Eight spin-½ electrons on Haldane's sphere at 2l = 5 with V₀ and V₁ repulsion, total spin 0

N = 8 spin-½ electrons share the 6 orbitals of one Landau level on a sphere, a finite shell with l = 5/2. That is the value 2l = (3/4) N − 1 of the singlet ν = 4/3 state. With n_m the number of pairs of angular momentum 2l − m (spin triplets for odd m, singlets otherwise), and Haldane's pseudopotentials V_m as coefficients,
H = n₀ + 0.1 n₁.
Bound the lowest energy E with total spin S = 0.

Bounds are rounded outwards (lower ones down, upper ones up), and the certificate's constant down. Gaps come from the printed numbers.

The 6 numbers n_m ≥ 0 sum to 28, of which S(S + 1)/2 + 3N(N − 2)/8 = 18 are triplets. Spread evenly over the pair states they give 6.3181, the mean energy of all 105 states with S = S_z = 0. The best S = 0 vector in 29 occupation states (10 ms) gives E ≤ 4.7157. Gaps to the upper bound are given as shares of the 1.6024 gained below that mean.

Minimizing ⟨H⟩ over mean n_m, under conditions that every state obeys, bounds E from below. The rank-k density multipole has the square G_k = 8 + 2 Σ R_k(m) n_m ≥ 0, where the 6j symbol in R_k(m) = 6(−1)^m{5/2 5/2 5−m; 5/2 5/2 k} makes it a polynomial in x = (5 − m)(6 − m)/17.5 − 1: R₁ = x, R₂ = (105 x² + 6 x − 35)/64. The spin density gives G′_k = 24 + 2 (Σ_triplet − 3 Σ_singlet) R_k n_m ≥ 0. The four holes form h_m = n_m − (1/3) w_m ≥ 0 pairs in a channel of w_m states, so n₀ ≥ 11/3, n₁ ≥ 9, n₂ ≥ 7/3 and so on.
With G₁ alone, the minimum 1.3714 has n₁ = 96/7, n₂ = 10 and n₃ = 30/7, where R₁ ≈ 0.143, −0.314, −0.657 and G₁ = 0.
With G₁ and G₂ alone, the minimum 2.8052 has n₀ ≈ 1.01, n₁ = 18, n₂ = 32/27 and n₄ = 164/21, where R₂ ≈ 0.357, −0.500, −0.414, 0.657 and G₁ = G₂ = 0.
With G₁, …, G₃ alone, the minimum 3.8608 has n₀ ≈ 2.51, n₁ = 283/21, n₂ = 89/27, n₃ = 95/21 and n₄ = 88/21, where R₃ ≈ 0.119, −0.452, 0.376, 0.414, −0.314 and G₁ = G₂ = G₃ = 0.
Each row gives the bound, and the multipole that its minimum violates most (relative to its constant term), both from unrounded n_m.
conditions | E ≥ | gap | worst multipole | time
G_k, k ≤ 1 | 1.3714 | 209% | G₂ = −13 | <1 ms
G_k, k ≤ 2 | 2.8052 | 119% | G₃ = −12 | <1 ms
G_k, k ≤ 3 | 3.8608 | 53% | G′₂ = −2.3 | <1 ms
all G_k, G′_k | 3.8730 | 53% | all ≥ 0 | 1 ms
+ holes | 4.6809 | 2.2% | all ≥ 0 | 2 ms

A rounded certificate for the full linear program subtracts
0.0625 G₁ + 0.8714 h₀ + 0.0714 h₄ + 0.0429 h₅ + 0.0429 (triplets − 18)
from H, leaving the constant 3.581633 and pair energies ≥ 0.039200. So E ≥ 28·0.039200 + 3.581633 ≥ 4.6792. The best trial state's excess of 0.0365 over that sits, by unrounded values, in h₅ (58%) and h₄ (37%), with the other 5% in smaller terms. The unrounded certificate, which isn't printed, proves the stronger 4.6809.

For cubic O, O†O + OO† has no three-body part, so it constrains the n_m too. Its positivity for O = a†a†a† (T1: 10 blocks up to 2×2, 20 ms) leaves the bound as it is. Adding O = a†a†a (T2: 15 blocks up to 6×6, 40 ms) gives 4.7103 (gap 0.34%). In all, 4.7103 ≤ E ≤ 4.7157, with the lower bound from the run with T2, whose own certificate isn't printed.

The mean n_m at each optimum, and the structure factor from all the unrounded n_m (uncertified):
m | x | spread evenly | linear program | + T1, T2 | best trial
0 | 0.71 | 5.24 | 3.67 | 3.67 | 3.67
1 | 0.14 | 10.80 | 10.14 | 10.44 | 10.49
2 | −0.31 | 3.33 | 5.33 | 4.93 | 5.15
3 | −0.66 | 6.00 | 6.86 | 6.54 | 6.02
4 | −0.89 | 1.43 | 1.00 | 1.40 | 1.19
5 | −1.00 | 1.20 | 1.00 | 1.02 | 1.50
G_k/8 for k = 1, …, 5, linear program: 0, 0.09, 0.85, 0.56, 0.42.
+ T1, T2: 0.00, 0.16, 0.71, 0.53, 0.50.
Best trial: 0.00, 0.20, 0.56, 0.75, 0.39.

The same conditions, spin by spin:
S | E ≥ | E ≤
0 | 4.7103 | 4.7157
1 | 4.7350 | 4.7942
2 | 4.8225 | 4.8667
So the ground state has S = 0. A Zeeman term −B S_z forces S = 2 when B > 0.1317, and can't when 0 ≤ B < 0.0534.